Order of two Bloch levels at Y in an orthorhombic lattice with space group Pban

A particle in the infinite continuum has H = −∇² + V, with

V = 0.8 C₁ + C₂ − 0.6 C₃
C₁ = sin x sin y
C₂ = sin x sin y cos z
C₃ = sin 2x cos y sin z

The coordinates are the phases bᵢ·r of the cell's reciprocal basis, so ∇² = ∂x² + 1.5∂y² + 0.5∂z², with energies in units of ħ²b₁²/2m. Reciprocal vectors G = (h, j, l) have integer entries, and |G|² = h² + 1.5j² + 0.5l².

At Bloch vector k = (0, 1/2, 0), sector A is odd under (x, y, z) → (x + π, −y, z) and (−x + π, y, −z). Sector B is even under (−x + π, y, −z), and odd under (−x, −y, −z). Bound their lowest levels, E_A and E_B, and Δ = E_B − E_A.

Bounds are rounded outwards (lower ones down, upper ones up), and each term in a sum's upper bound is rounded up. Percentages and bounds on Δ come from the printed numbers.

Term by term V ≥ −(0.8×1 + 1×1 + 0.6×1) = −2.4, and subdividing the cell proves V ≥ v = −1.81.

Sector A has symmetrized waves of kinetic energy 0.875, 1.375, 1.875, …, of which 15 are needed.

function | kinetic energy t | mean square
f₁ = sin(y/2) sin z | 0.875 | 1/4
f₂ = cos(x + z) cos(y/2) | 1.875 | 1/4
f₃ = cos(x − z) cos(y/2) | 1.875 | 1/4
f₄ = cos(x + 2z) cos(y/2) | 3.375 | 1/4
f₅ = cos(x − 2z) cos(y/2) | 3.375 | 1/4
f₆ = sin 2x sin(y/2) | 4.375 | 1/4
f₇ = cos(x + z) cos(3y/2) | 4.875 | 1/4
f₈ = cos(x − z) cos(3y/2) | 4.875 | 1/4
f₉ = sin(2x + 2z) sin(y/2) | 6.375 | 1/4
f₁₀ = sin(2x − 2z) sin(y/2) | 6.375 | 1/4
f₁₁ = cos(x + 2z) cos(3y/2) | 6.375 | 1/4
f₁₂ = cos(x − 2z) cos(3y/2) | 6.375 | 1/4
f₁₃ = sin 2x sin(3y/2) | 7.375 | 1/4
f₁₄ = sin(2x + 2z) sin(3y/2) | 9.375 | 1/4
f₁₅ = sin(2x − 2z) sin(3y/2) | 9.375 | 1/4

C₁f₁ = −(1/4) f₂ + (1/4) f₃ + (1/4) f₇ − (1/4) f₈
C₂f₁ = −(1/8) f₄ + (1/8) f₅ + (1/8) f₁₁ − (1/8) f₁₂
C₃f₁ = −(1/4) f₆ + (1/8) f₉ + (1/8) f₁₀ + (1/4) f₁₃ − (1/8) f₁₄ − (1/8) f₁₅
Vf₁ = −0.2 f₂ + 0.2 f₃ − 0.125 f₄ + 0.125 f₅ + 0.15 f₆ + 0.2 f₇ − 0.2 f₈ − 0.075 f₉ − 0.075 f₁₀ + 0.125 f₁₁ − 0.125 f₁₂ − 0.15 f₁₃ + 0.075 f₁₄ + 0.075 f₁₅

So f₁ has energy θ = 0.875, and squared couplings (after normalization) w₂ = 0.2² = 0.04, w₃ = 0.2² = 0.04, w₄ = 0.125² = 0.015625, w₅ = 0.125² = 0.015625, w₆ = 0.15² = 0.0225, w₇ = 0.2² = 0.04, w₈ = 0.2² = 0.04, w₉ = 0.075² = 0.005625, w₁₀ = 0.075² = 0.005625, w₁₁ = 0.125² = 0.015625, w₁₂ = 0.125² = 0.015625, w₁₃ = 0.15² = 0.0225, w₁₄ = 0.075² = 0.005625 and w₁₅ = 0.075² = 0.005625. W = V − v is nonnegative with mean 1.81 in f₁, so Cauchy–Schwarz gives W ≥ |Wf₁⟩⟨Wf₁|/⟨f₁, Wf₁⟩ (Aronszajn). This rank-one term lifts the lowest level of −∇² + v from −0.935 to at least E, for any E between that and the next level, −0.435, at which Σ w/(t + v − E) ≤ 1.81²/(E + 0.935) − 1.81. At E = −0.44 the left side is 0.08/0.505 + 0.03125/2.005 + 0.0225/3.005 + 0.08/3.505 + 0.0425/5.005 + 0.0225/6.005 + 0.01125/8.005 ≤ 0.159 + 0.016 + 0.008 + 0.023 + 0.009 + 0.004 + 0.002 = 0.221 and the right is at least 4.808, so E_A ≥ −0.44. V averages 0 in f₂, so f₁ + u f₂ has energy (0.875 − 0.4 u + 1.875 u²)/(1 + u²), and u = 0.19 gives E_A ≤ 0.84.

Sector B starts at t = 0.375, 0.875, 1.375, …, of which eleven are needed.

function | t | mean square
g₁ = sin(y/2) | 0.375 | 1/2
g₂ = sin x cos(y/2) | 1.375 | 1/4
g₃ = sin(x + z) cos(y/2) | 1.875 | 1/4
g₄ = sin(x − z) cos(y/2) | 1.875 | 1/4
g₅ = sin x cos(3y/2) | 4.375 | 1/4
g₆ = cos(2x + z) sin(y/2) | 4.875 | 1/4
g₇ = cos(2x − z) sin(y/2) | 4.875 | 1/4
g₈ = sin(x + z) cos(3y/2) | 4.875 | 1/4
g₉ = sin(x − z) cos(3y/2) | 4.875 | 1/4
g₁₀ = cos(2x + z) sin(3y/2) | 7.875 | 1/4
g₁₁ = cos(2x − z) sin(3y/2) | 7.875 | 1/4

C₁g₁ = (1/2) g₂ − (1/2) g₅
C₂g₁ = (1/4) g₃ + (1/4) g₄ − (1/4) g₈ − (1/4) g₉
C₃g₁ = (1/4) g₆ − (1/4) g₇ − (1/4) g₁₀ + (1/4) g₁₁
Vg₁ = 0.4 g₂ + 0.25 g₃ + 0.25 g₄ − 0.4 g₅ − 0.15 g₆ + 0.15 g₇ − 0.25 g₈ − 0.25 g₉ + 0.15 g₁₀ − 0.15 g₁₁

Here θ = 0.375, and w₂ = 0.4²/2 = 0.08, w₃ = 0.25²/2 = 0.03125, w₄ = 0.25²/2 = 0.03125, w₅ = 0.4²/2 = 0.08, w₆ = 0.15²/2 = 0.01125, w₇ = 0.15²/2 = 0.01125, w₈ = 0.25²/2 = 0.03125, w₉ = 0.25²/2 = 0.03125, w₁₀ = 0.15²/2 = 0.01125 and w₁₁ = 0.15²/2 = 0.01125. Now W has mean 1.81, and E = −0.94 lies between −1.435 and −0.935. The sum is 0.08/0.505 + 0.0625/1.005 + 0.08/3.505 + 0.085/4.005 + 0.0225/7.005 ≤ 0.159 + 0.063 + 0.023 + 0.022 + 0.004 = 0.271, against 1.81²/0.495 − 1.81 ≥ 4.808, so E_B ≥ −0.94. V averages 0 in g₂, so g₁ + u g₂ has energy (0.375 + 0.4 u + 0.6875 u²)/(1 + 0.5 u²), and u = −0.37 gives E_B ≤ 0.31.

So far −1.78 ≤ Δ ≤ 0.75, which leaves the order open. Now let P project on a sector's n functions of least kinetic energy, listed above or not. Ritz's upper bound ignores the rest. Schur's lower bound keeps the couplings to them, but lowers V to −1.81 among them. Aronszajn's lowers W = V + 1.81 ≥ 0 to WP(PWP)⁻¹PW, and also bounds the second level, which Temple's inequality needs.

sector | n | Ritz (upper) | Schur | Aronszajn | Temple | (upper − best lower)/splitting | time
A | 1 | 0.88 | −0.44 | −0.44 | no bound | 233% | 4 ms
A | 4 | 0.80 | 0.53 | 0.55 | no bound | 44% | 4 ms
A | 10 | 0.778 | 0.721 | 0.724 | 0.446 | 9.5% | 5 ms
A | 22 | 0.7480 | 0.7401 | 0.7402 | 0.6697 | 1.4% | 7 ms
A | 55 | 0.74218 | 0.74201 | 0.74201 | 0.73868 | 0.030% | 14 ms
A | 122 | 0.7420343 | 0.7420323 | 0.7420323 | 0.7419594 | 0.00035% | 35 ms
B | 1 | 0.38 | −0.94 | −0.94 | no bound | 233% | 3 ms
B | 3 | 0.30 | −0.20 | −0.13 | no bound | 76% | 4 ms
B | 9 | 0.239 | 0.138 | 0.148 | −0.350 | 16% | 4 ms
B | 20 | 0.1822 | 0.1737 | 0.1740 | 0.0873 | 1.4% | 5 ms
B | 45 | 0.17596 | 0.17556 | 0.17556 | 0.16743 | 0.071% | 10 ms
B | 102 | 0.1756161 | 0.1756087 | 0.1756088 | 0.1753590 | 0.0013% | 27 ms

Hence −0.5664255 ≤ Δ ≤ −0.5664162, and B is lower. Among all the levels at this k (uncertified), E_A is shared by bands 5 and 6 and E_B is shared by bands 1 and 2.

First-order perturbation theory gives Δ = −0.5. Second order gives 0.875 − 0.08/1 − 0.03125/2.5 − 0.0225/3.5 − 0.08/4 − 0.0425/5.5 − 0.0225/6.5 − 0.01125/8.5 ≈ 0.74356 for A, which is provably too high, by about 0.27% of |Δ|. For B it gives 0.375 − 0.08/1 − 0.0625/1.5 − 0.08/4 − 0.085/4.5 − 0.0225/7.5 ≈ 0.21144, which is provably too high, by about 6.3% of |Δ|.

Against E_A ≈ 0.7420, at n = 10 the Ritz value, 0.7776, is 0.0356 too high and the Schur bound, 0.7216, is 0.0204 too low. The omitted part of the state has mean kinetic energy 5.5 and mean potential −0.2 (uncertified), where the bound assumes −1.81. Giving every omitted function the least of their kinetic energies, 4.875, makes the Schur bound 0.7032, which multiplies its error by 1.9. Using the floor −2.4 instead makes the Schur bound 0.7066, which multiplies its error by 1.7.